Bounding an observable with 2-RDM conditions: two C–H σ bonds and one C–O σ bond of the anion NOC[O-]

The anion CH₄NO₂⁻ (SMILES NOC[O-], with its heavy atoms numbered from the left). Bond lengths in Å: O2–C 1.53; C–H7 1.13; C–H8 1.14. We keep 6 electrons in 6 atom-centred combinations of RHF/6-31G orbitals, and freeze the other 28. They are 1 = sp(O2→C), 2 = sp(C→O2), 3 = sp(C→H7), 4 = s(H7), 5 = sp(C→H8), 6 = s(H8).

H = Σ h_pq E_pq + ½ Σ (pq|rs)(E_pq E_rs − δ_qr E_ps), where E_pq = a_p†a_q + b_p†b_q, and a and b annihilate up and down electrons. Our bounds are for this finite model, defined by these rounded integrals, with h_pq = h_qp, (pq|rs) = (qp|rs) = (rs|pq) and all others zero. Repulsion integrals under 6 were replaced by their mean field. All energies are in millihartree.
h11 = −2510, h22 = −2473, h33 = −2557, h44 = −1895, h55 = −2543, h66 = −1896, h12 = −441, h13 = −50, h14 = −22, h15 = −47, h16 = −20, h23 = −127, h24 = −47, h25 = −136, h26 = −41, h34 = −396, h35 = −154, h36 = −57, h45 = −54, h46 = −38, h56 = −378
(11|11) = 991, (11|22) = 477, (11|33) = 369, (11|44) = 264, (11|55) = 370, (11|66) = 261, (22|22) = 697, (22|33) = 622, (22|44) = 357, (22|55) = 621, (22|66) = 354, (33|33) = 808, (33|44) = 479, (33|55) = 653, (33|66) = 363, (44|44) = 780, (44|55) = 365, (44|66) = 254, (55|55) = 801, (55|66) = 472, (66|66) = 770
(12|12) = 15, (23|23) = 62, (25|25) = 62, (34|34) = 13, (35|35) = 68, (56|56) = 13
(11|12) = 19, (11|13) = −18, (11|15) = −17, (11|23) = 37, (11|24) = 8, (11|25) = 36, (11|26) = 9, (11|35) = −15, (11|36) = 6, (11|45) = 6, (11|56) = −6, (22|12) = 23, (22|23) = 32, (22|24) = 11, (22|25) = 31, (22|26) = 11, (22|34) = −17, (22|35) = −11, (22|36) = 12, (22|45) = 13, (22|56) = −16, (33|13) = 6, (33|23) = 27, (33|25) = −16, (33|26) = 10, (33|35) = 30, (33|36) = 16, (33|56) = −19, (44|23) = 18, (44|24) = −18, (44|25) = −14, (44|34) = 26, (44|35) = 23, (44|36) = 12, (44|45) = −21, (55|15) = 6, (55|23) = −14, (55|24) = 10, (55|25) = 26, (55|34) = −19, (55|35) = 30, (55|45) = 16, (66|23) = −14, (66|25) = 17, (66|26) = −18, (66|35) = 25, (66|36) = −19, (66|45) = 12, (66|56) = 26
(12|23) = 7, (12|25) = 8, (23|25) = 6, (23|35) = −6, (34|35) = 6, (35|56) = 7

We want two-sided bounds on A = d2, the probability that sp(C→O2) is doubly occupied, in the lowest singlet. Which conditions matter for it? The variational 2-RDM (two-electron reduced density matrix) lower bound, or bootstrap, is a semidefinite program. Its unknowns are the one- and two-body moments (expectation values), and it minimizes ⟨H⟩ under conditions that the true state meets. The moments that it finds, the minimizer, need not be those of any state. They can be taken real, and averaged over spin rotations. We start with the sum rules ⟨N⟩ = 6, ⟨E_pq N⟩ = 6⟨E_pq⟩ and ⟨S²⟩ = 0, and with ⟨O†O⟩ ≥ 0 for every O that removes two electrons (the P condition), adds two (Q) or moves one (G). To bound A, we minimize ⟨A⟩ or ⟨−A⟩ instead, with the ceiling ⟨H⟩ ≤ −9790.16, which is just above the energy of the trial state. At each step we try further conditions, going on to larger ones, up to a limit, if none gains much. We shortlist them by their results, and from that list keep the cheapest that narrows the range at least nine tenths as much as the best. Tables also give the gain in the energy bound.

For orbital 1, say, α1 = a1†a1, β1 = b1†b1, α1′ = 1 − α1, n1 = E11, m1 = 2 − n1, q1 = n1 − 1, S1 is its spin, and s1 and d1 project on single and double occupation. A configuration lists the number of electrons in each orbital. We compare with a trial state, here the lowest singlet eigenvector, at −9790.169. Its main configurations, with their weights rounded down, are 111111 17.6%, 201111 15.0%, 112011 6.3%, 202011 6.1%, 111102 5.9%, 111120 5.9%. Numbers are computed in floating point unless they are called proved. Proved bounds are rounded outwards. Unproved energies and gains can be off by 1 in their last digit, as we round them so that they add up. Working uses the printed numbers, an expectation value given without working uses the unrounded moments, and a 0 may be a small number rounded.

The trial state has ⟨A⟩ = 0.0671. Adding λA to H, made Hermitian, would change its energy by λ⟨A⟩ − ½χλ² to second order, with χ = 0.0802 per hartree. So actual states with a small extra energy g can shift ⟨A⟩ by about √(2χg). P, Q and G bound the energy by −9793.775, which is g = 3.615 below the ceiling, and that suggests a range of ±0.0241. Diagonalizing H + λA for all λ shows that actual singlet states within that g shift it by −0.0221 and +0.0260 at most.

Step 1. The range is 0.0445 to 0.0919, a width of 0.0474. We always look at the end that is further from the trial state's value. Here that is the upper end, the minimizer of ⟨−A⟩. We show a few of the moments, rounded, in units of 10⁻⁵. We mostly pick ones that differ a lot from the trial state's, or that A or a test below depends on.
moment | meaning | trial state | minimizer
d2 | sp(C→O2) doubly occupied | 6714 | 9194
q1 | excess electrons in sp(O2→C) | 36082 | 30716
q2 | excess electrons in sp(C→O2) | −36322 | −30929
S1·S2 | spin correlation of sp(O2→C) and sp(C→O2) | −37544 | −37999
S1·S5 | spin correlation of sp(O2→C) and sp(C→H8) | −877 | −1120
E21 | an electron from sp(O2→C) to sp(C→O2) | 91201 | 93599
E12E61 | electrons from sp(C→O2) to sp(O2→C) and from sp(O2→C) to s(H8) | −5115 | −5737
Against the trial state, the minimizer changes the terms of H that move no electrons by +21.18. Among the others, it saves most on moving an electron from sp(O2→C) to sp(C→O2) (−19.89).

In the first two steps we search separately for broken equations ⟨[H, E_pq]⟩ = 0, and may reserve a numbered test for one of them, even if other kinds of test promise more. To find the other numbered tests, we scan thousands of simple inequalities at the minimizer, and pick a few that it breaks, favouring short ones with a large estimated gain.

(1) An eigenstate's energy doesn't change to first order when sp(C→O2) is rotated into sp(O2→C), so ⟨[H, E12]⟩ = 0. We write out the commutator's largest terms, with the moments as plain numbers, and add the others last.
⟨[H, E12]⟩ = ⟨−243 E21 − 484 E21m1 − 420 q2 + 420 q1 − 190 E21n2 − 62 E31E23 − 62 E51E25 + …⟩ = −243(0.93599) − 484(0.3026) − 420(−0.30929) + 420(0.30716) − 190(0.30153) − 62(−0.49131) − 62(−0.47839) + 34.171 ≈ −77.993, which is impossible.

Erdahl's T1 condition is ⟨O†O + OO†⟩ ≥ 0 for any sum O of products of three annihilators. The three-body terms cancel.
(2) This tests the amplitude for moving an electron from sp(C→O2) to s(H8) with the T1 operators u = a1a2a5, v = a1a5a6 and w = a3a5a6, writing (u,v) for ⟨u†v + vu†⟩.
(u,u) = ⟨α1α2α5 + α1′α2′α5′⟩ = ⟨1 − α1 − α2 − α5 + α1α2 + α1α5 + α2α5⟩ = 59
(v,v) = ⟨α1α5α6 + α1′α5′α6′⟩ = ⟨1 − α1 − α5 − α6 + α1α5 + α1α6 + α5α6⟩ = 22
(w,w) = ⟨α3α5α6 + α3′α5′α6′⟩ = ⟨1 − α3 − α5 − α6 + α3α5 + α3α6 + α5α6⟩ = 102
(u,v) = ⟨a6†a2 − a6†a2α1 − a6†a2α5⟩ = −61
(u,w) = ⟨−a3†a6†a2a1⟩ = −64
(v,w) = ⟨−a3†a1 + a3†a1α5 + a3†a1α6⟩ = −59
For O = 2u + 2v + w, (O,O) = 4(59) + 4(22) + 102 + 8(−61) + 4(−64) + 4(−59) = −554, which is impossible. The trial state gives 234.

T2 is like T1, but for products of a creator followed by two annihilators.
(3) This tests the amplitude for moving two electrons from sp(O2→C) and sp(C→O2) to sp(C→H8) and s(H8) with the T2 operators u = b2†a1a2, v = b2†a3a4 and w = b2†a5a6.
(u,u) = ⟨α1α2β2′ + α1′α2′β2⟩ = ⟨β2 + α1α2 − α1β2 − α2β2⟩ = 34536 + 106 − 25438 − 9194 = 10
(v,v) = ⟨β2′α3α4 + β2α3′α4′⟩ = ⟨β2 − β2α3 − β2α4 + α3α4⟩ = 34536 − 16971 − 17521 + 113 = 157
(w,w) = ⟨β2′α5α6 + β2α5′α6′⟩ = ⟨β2 − β2α5 − β2α6 + α5α6⟩ = 34536 − 16558 − 17924 + 147 = 201
(u,v) = ⟨a3†a4†a2a1⟩ = 42
(u,w) = ⟨a5†a6†a2a1⟩ = 65
(v,w) = ⟨a5†a6†a4a3⟩ = −27
For O = 3u − v − w, (O,O) = 9(10) + 157 + 201 − 6(42) − 6(65) + 2(−27) = −248, which is impossible. The trial state gives 463.

Braces limit O to some orbitals. Three sets in braces give the orbitals for each of O's three factors. Doublet or quartet limits O to that spin. The Brillouin conditions are ⟨[H, E_pq]⟩ = 0, which holds in any eigenstate. The stability condition is ⟨[O†, [H, O]]⟩ ≥ 0 for every combination O of the E_pq, which keeps N and S and so can't lower the energy.
A condition's cost is its number of Lagrange multipliers: one for an equation or inequality, and r(r + 1)/2 for each spin block with r rows, which makes 2034 for P, Q and G.
To search for good orbitals for a type of condition, we estimate the gains of many choices for the end that we look at, solve with up to three of the most promising, and list the best for that end. Other candidates may just take the orbitals of a numbered test. In all we solve with 16 conditions, and list 10.
condition | cost | energy gain | least ⟨A⟩ | greatest ⟨A⟩ | width
(1) alone | 1 | 0.000 | 0.0534 | 0.0811 | 0.0277
(2) alone | 1 | 0.139 | 0.0447 | 0.0914 | 0.0467
(3) with any coefficients | 6 | 0.002 | 0.0445 | 0.0917 | 0.0472
(2) with any coefficients | 6 | 0.152 | 0.0448 | 0.0914 | 0.0466
Brillouin conditions | 15 | 0.000 | 0.0539 | 0.0804 | 0.0265
T2 on {2}†{1,3,5}{2,4,6} | 216 | 0.037 | 0.0446 | 0.0915 | 0.0469
T1 on {1,2,5,6} | 220 | 0.655 | 0.0465 | 0.0898 | 0.0433
doublet T2 on {3,4}†{5,6}{1,3,6} | 253 | 0.340 | 0.0455 | 0.0909 | 0.0454
T1 on {1,4}{2,3}{1,2,4,5} | 289 | 0.977 | 0.0475 | 0.0884 | 0.0409
stability condition | 666 | 0.000 | 0.0445 | 0.0919 | 0.0474
The Brillouin conditions close 0% of the energy gap, but 44% of the range. We keep (1) alone.

Step 2. We look at the upper end, the minimizer of ⟨−A⟩.
moment | meaning | trial state | minimizer
d2 | sp(C→O2) doubly occupied | 6714 | 8113
s2 | sp(C→O2) singly occupied | 50250 | 46780
q1q2 | excess electrons in sp(O2→C) times excess electrons in sp(C→O2) | −49290 | −52413
S1·S2 | spin correlation of sp(O2→C) and sp(C→O2) | −37544 | −35120
E21 | an electron from sp(O2→C) to sp(C→O2) | 91201 | 91552

(4) X = β1 + β2 − α2 takes integer values, so X(X − 1) ≥ 0.
⟨½X(X − 1)⟩ = ⟨α2 − β1α2 + β1β2 − α2β2⟩ = 31503 − 23570 + 156 − 8113 = −24, which is impossible. The trial state gives 96.

(5) This tests the amplitude for moving two electrons from sp(O2→C) and sp(C→O2) to sp(C→H8) and s(H8) with the T1 operators u = b2a3a4, v = b2a5a6 and w = a1a2b2.
(u,u) = ⟨β2α3α4 + β2′α3′α4′⟩ = ⟨1 − β2 − α3 − α4 + β2α3 + β2α4 + α3α4⟩ = 5
(v,v) = ⟨β2α5α6 + β2′α5′α6′⟩ = ⟨1 − β2 − α5 − α6 + β2α5 + β2α6 + α5α6⟩ = 15
(w,w) = ⟨α1α2β2 + α1′α2′β2′⟩ = ⟨1 − α1 − α2 − β2 + α1α2 + α1β2 + α2β2⟩ = 404
(u,v) = ⟨a5†a6†a4a3⟩ = −25
(u,w) = ⟨a3†a4†a2a1⟩ = 49
(v,w) = ⟨a5†a6†a2a1⟩ = 78
For O = 3u + 3v − w, (O,O) = 9(5) + 9(15) + 404 + 18(−25) − 6(49) − 6(78) = −628, which is impossible. The trial state gives 733.

We solve with 16 conditions, and list 8.
condition | cost | energy gain | least ⟨A⟩ | greatest ⟨A⟩ | width
(4) alone | 1 | 0.000 | 0.0534 | 0.0811 | 0.0277
Brillouin conditions | 15 | 0.000 | 0.0539 | 0.0804 | 0.0265
(4) for every choice of orbitals | 30 | 0.000 | 0.0534 | 0.0811 | 0.0277
T1 on {2,5,6} | 37 | 0.054 | 0.0535 | 0.0809 | 0.0274
quartet T1 on {1,2,3,4,5} | 55 | 0.421 | 0.0540 | 0.0804 | 0.0264
T2 on {2,3,4}†{2}{1,3} | 99 | 0.007 | 0.0534 | 0.0809 | 0.0275
T1 on {2}{1,3,5}{2,4,6} | 141 | 0.530 | 0.0546 | 0.0801 | 0.0255
T1 on {2,4,6}{3,4,5}{3,5,6} | 583 | 1.315 | 0.0561 | 0.0782 | 0.0221
The Brillouin conditions close 0% of the energy gap, and 4% of the range. We keep T1 on {2,4,6}{3,4,5}{3,5,6}.

Step 3. We look at the lower end, the minimizer of ⟨A⟩. The unit is now 10⁻⁴.
moment | meaning | trial state | minimizer
d2 | sp(C→O2) doubly occupied | 671 | 561
s1 | sp(O2→C) singly occupied | 5055 | 5386
S1·S2 | spin correlation of sp(O2→C) and sp(C→O2) | −3754 | −4006
S2·S6 | spin correlation of sp(C→O2) and s(H8) | −85 | −146
E21² | a pair from sp(O2→C) to sp(C→O2) | 3340 | 2976

(6) This tests the amplitude for moving an electron from sp(O2→C) to sp(C→H8) with the T1 operators u = a1a2a6, v = a2a5a6 and w = a4a5a6.
(u,u) = ⟨α1α2α6 + α1′α2′α6′⟩ = ⟨1 − α1 − α2 − α6 + α1α2 + α1α6 + α2α6⟩ = 7
(v,v) = ⟨α2α5α6 + α2′α5′α6′⟩ = ⟨1 − α2 − α5 − α6 + α2α5 + α2α6 + α5α6⟩ = 5
(w,w) = ⟨α4α5α6 + α4′α5′α6′⟩ = ⟨1 − α4 − α5 − α6 + α4α5 + α4α6 + α5α6⟩ = 8
(u,v) = ⟨a5†a1 − a5†a1α2 − a5†a1α6⟩ = −7
(u,w) = ⟨a4†a5†a2a1⟩ = −5
(v,w) = ⟨−a4†a2 + a4†a2α5 + a4†a2α6⟩ = −2
For O = 3u + 3v + 2w, (O,O) = 9(7) + 9(5) + 4(8) + 18(−7) + 12(−5) + 12(−2) = −70, which is impossible. The trial state gives 55.

T2′ extends T2 by letting each of its two squares add its own single annihilators, on any of the same orbitals, to O. We can ask that a few orbitals have a positive reduced density matrix, with only the electron numbers and spins that the other orbitals can complete. Its higher moments are new unknowns, shared with any other condition on those orbitals. A triangle inequality says that the probabilities of an occupation pattern on three spin orbitals and of its opposite have a nonnegative sum.
We solve with 15 conditions, and list 8.
condition | cost | energy gain | least ⟨A⟩ | greatest ⟨A⟩ | width
(6) alone | 1 | 0.030 | 0.0561 | 0.0781 | 0.0220
Brillouin conditions | 15 | 0.011 | 0.0565 | 0.0778 | 0.0213
T1 on {6}{1,5}{2,4} | 46 | 0.076 | 0.0562 | 0.0780 | 0.0218
T2′ on {1,2} | 81 | 0.000 | 0.0561 | 0.0782 | 0.0221
all triangle inequalities | 440 | 0.000 | 0.0561 | 0.0782 | 0.0221
T1 on {1,4,6}{1,4,6}{2,3,4,5,6} | 685 | 0.790 | 0.0584 | 0.0769 | 0.0185
T2′ on {1,2,5,6}†{2,5}{5,6} | 744 | 0.151 | 0.0566 | 0.0780 | 0.0214
density matrix of {1,2,5,6} | 860 | 0.676 | 0.0578 | 0.0764 | 0.0186
We keep T1 on {1,4,6}{1,4,6}{2,3,4,5,6}.

Step 4. We look at the upper end, the minimizer of ⟨−A⟩.
moment | meaning | trial state | minimizer
d2 | sp(C→O2) doubly occupied | 671 | 769
s2 | sp(C→O2) singly occupied | 5025 | 4782
S1·S2 | spin correlation of sp(O2→C) and sp(C→O2) | −3754 | −3579
E21 | an electron from sp(O2→C) to sp(C→O2) | 9120 | 9156
E53 | an electron from sp(C→H7) to sp(C→H8) | 286 | 303

We solve with 18 conditions, and list 10.
condition | cost | energy gain | least ⟨A⟩ | greatest ⟨A⟩ | width
Brillouin conditions | 15 | 0.007 | 0.0589 | 0.0767 | 0.0178
T2 on {1,2} | 39 | 0.000 | 0.0584 | 0.0769 | 0.0185
density matrix of {1,2,5} | 105 | 0.007 | 0.0585 | 0.0768 | 0.0183
T2 on {2,5,6}†{1,6}{2,5} | 378 | 0.001 | 0.0584 | 0.0768 | 0.0184
density matrices of {1,2,3}, {1,2,5}, {1,2,6} and {2,5,6} | 420 | 0.015 | 0.0585 | 0.0767 | 0.0182
all triangle inequalities | 440 | 0.000 | 0.0584 | 0.0769 | 0.0185
density matrices of {1,2,3,5} and {1,2,3,6} | 1720 | 0.631 | 0.0606 | 0.0743 | 0.0137
all of T1 | 2695 | 0.938 | 0.0617 | 0.0729 | 0.0112
T2′ on {1,2,3,5} | 2928 | 0.423 | 0.0599 | 0.0752 | 0.0153
T2′ on {1,2,5,6} | 2928 | 0.066 | 0.0586 | 0.0765 | 0.0179
We keep all of T1.

Step 5. We look at the upper end, the minimizer of ⟨−A⟩.
moment | meaning | trial state | minimizer
d2 | sp(C→O2) doubly occupied | 671 | 729
s2 | sp(C→O2) singly occupied | 5025 | 4877
S1·S2 | spin correlation of sp(O2→C) and sp(C→O2) | −3754 | −3645
E21 | an electron from sp(O2→C) to sp(C→O2) | 9120 | 9150
E53 | an electron from sp(C→H7) to sp(C→H8) | 286 | 289

We solve with 12 conditions, and list 7.
condition | cost | energy gain | least ⟨A⟩ | greatest ⟨A⟩ | width
Brillouin conditions | 15 | 0.000 | 0.0619 | 0.0726 | 0.0107
quartet T1 | 210 | 0.000 | 0.0617 | 0.0729 | 0.0112
density matrix of {1,2,3,5} | 860 | 0.149 | 0.0625 | 0.0720 | 0.0095
T1 on {1,2,3,4,5} | 875 | 0.000 | 0.0617 | 0.0729 | 0.0112
density matrices of {1,2,3,5} and {1,2,4,5} | 1720 | 0.161 | 0.0626 | 0.0719 | 0.0093
quartet T2 on {1,2,3,6}†{1,3,4,5,6}{2,3,4,5,6} | 1830 | 0.106 | 0.0622 | 0.0723 | 0.0101
quartet T2 | 4095 | 0.206 | 0.0628 | 0.0716 | 0.0088
We keep quartet T2.

For comparison, we add whole conditions to P, Q and G in place of ours.
condition | cost | energy gap | width | width with the Brillouin conditions too
all of T1 | 2695 | 0.563 | 0.0192 | 0.0107
all of T2′ | 30201 | 0.036 | 0.0054 | 0.0030

For the conditions that we kept, the Lagrange multipliers write A and −A as constants plus terms with nonnegative expectation values (sum-of-squares certificates, too long to print). Rounding them and the trial state, checking in exact arithmetic and rounding the result outwards proves 0.0627 ≤ ⟨A⟩ ≤ 0.0717.